8 to 400 bosons with quartic springs with a core in two dimensions

N identical bosons move in the two-dimensional continuum at zero total momentum, with H = Σpᵢ²/2m + Σv(rᵢⱼ) and
v(r) = r⁴ + 15 exp(−r²).
Units are ħ = m = 1. Bound ε, the ground-state energy divided by the number of pairs N(N − 1)/2, for N = 8, 25, 80 and 400.

Bounds are rounded outwards (lower ones down, upper ones up), as are the terms that add up to them; error margins can move even an exact value by one in its last digit. Percentages come from the printed numbers.

H is the sum over pairs of h = ap² + v with a = 2/N, so ε is at least h's lowest level (Hall–Post). Averaging over triples or quadruples instead needs the ground state of three or four bosons with ħ²/m = 3a/2 or 2a, which Temple's inequality can enclose. A real state also has a structure factor S(q) = 1 + (N − 1)⟨exp(iq·r)⟩ ≥ 0, which the pair problem ignores. Any φ with a positive Fourier transform makes use of it: Σφ(rᵢⱼ) ≥ −Nφ(0)/2, so ε is at least the lowest level of h − φ, less φ(0)/(N − 1). For φ = Σc exp(−(r/b)²) the condition is Σcb² exp(−b²q²/4) > 0, which is checked for all q. From above, a Gaussian in which each component of r has variance s gives ε ≤ a/2s + 8 s² + 15/(1 + 2s), and a Hartree state puts every particle in one round orbital of freer shape.

N = 8. At a = 0.25, ε ≥ 7.49. Three bosons could give at most 23.61/3, but no gain was certified. Four bosons could give at most 50.03/6, but no gain was certified. The lowest level of h has S(3.10) ≈ −1.00, which no real state can have. No useful φ was found. At s = 0.5, ε ≤ 0.25 + 9.51 = 9.76, and the Hartree state gives 9.30.

N = 25. At a = 0.08, ε ≥ 6.69. Three bosons could give at most 20.77/3, but no gain was certified. Four bosons could give at most 45.64/6, but no gain was certified. The lowest level of h has S(3.08) ≈ −7.09, which no real state can have. With φ = 18.7 exp(−(r/0.65)²) − 9.5 exp(−(r/0.91)²), ε ≥ 7.52 − 9.2/24 ≥ 7.13 (0.2 s). With φ = 29.4 exp(−(r/0.77)²) − 30.6 exp(−(r/1.1)²) + 10.7 exp(−(r/1.5)²) − 0.9 exp(−(r/2.2)²), ε ≥ 8.01 − 8.6/24 ≥ 7.65 (0.7 s). With five Gaussians, ε ≥ 8.08 − 7.9/24 ≥ 7.75 (1 s). At s = 0.489, ε ≤ 0.09 + 9.50 = 9.59, and the Hartree state gives 8.97.

N = 80. At a = 0.025, ε ≥ 6.21. Three bosons could give at most 19.11/3, but no gain was certified. Four bosons could give at most 42.92/6, but no gain was certified. The lowest level of h has S(3.07) ≈ −27.9, which no real state can have. With φ = 18.6 exp(−(r/0.65)²) − 9.4 exp(−(r/0.91)²), ε ≥ 7.01 − 9.2/79 ≥ 6.89 (0.4 s). With φ = 25.1 exp(−(r/0.85)²) − 22.3 exp(−(r/1.2)²) + 5.2 exp(−(r/1.7)²), ε ≥ 7.63 − 8/79 ≥ 7.52 (1.2 s). With five Gaussians, ε ≥ 7.74 − 8/79 ≥ 7.63 (1.4 s). At s = 0.486, ε ≤ 0.03 + 9.50 = 9.53, and the Hartree state gives 8.77.

N = 400. At a = 0.005, ε ≥ 5.86. The lowest level of h has S(3.07) ≈ −153, which no real state can have. With φ = 18 exp(−(r/0.65)²) − 9.1 exp(−(r/0.91)²), ε ≥ 6.65 − 8.9/399 ≥ 6.62 (1.5 s). With φ = 24.7 exp(−(r/0.85)²) − 21.7 exp(−(r/1.2)²) + 5 exp(−(r/1.7)²), ε ≥ 7.32 − 8/399 ≥ 7.29 (3.7 s). With five Gaussians, ε ≥ 7.54 − 7.8/399 ≥ 7.52 (2.6 s). At s = 0.484, ε ≤ 0.01 + 9.50 = 9.51, and the Hartree state gives 8.62.

Summary. The Hall–Post gap runs up to the Hartree bound, so it includes that state's own error. It is relative to the Hartree state's height above min v ≈ 5.59, and the next column gives the share of it that this step closes; a dash means that it was not tried, or certified no gain.
N | Hall–Post gap | φ | energy per particle
8 | 49% | – | [26.21, 32.55]
25 | 67% | 46% | [93.00, 107.7]
80 | 81% | 55% | [301.3, 346.5]
400 | 91% | 60% | [1500, 1720]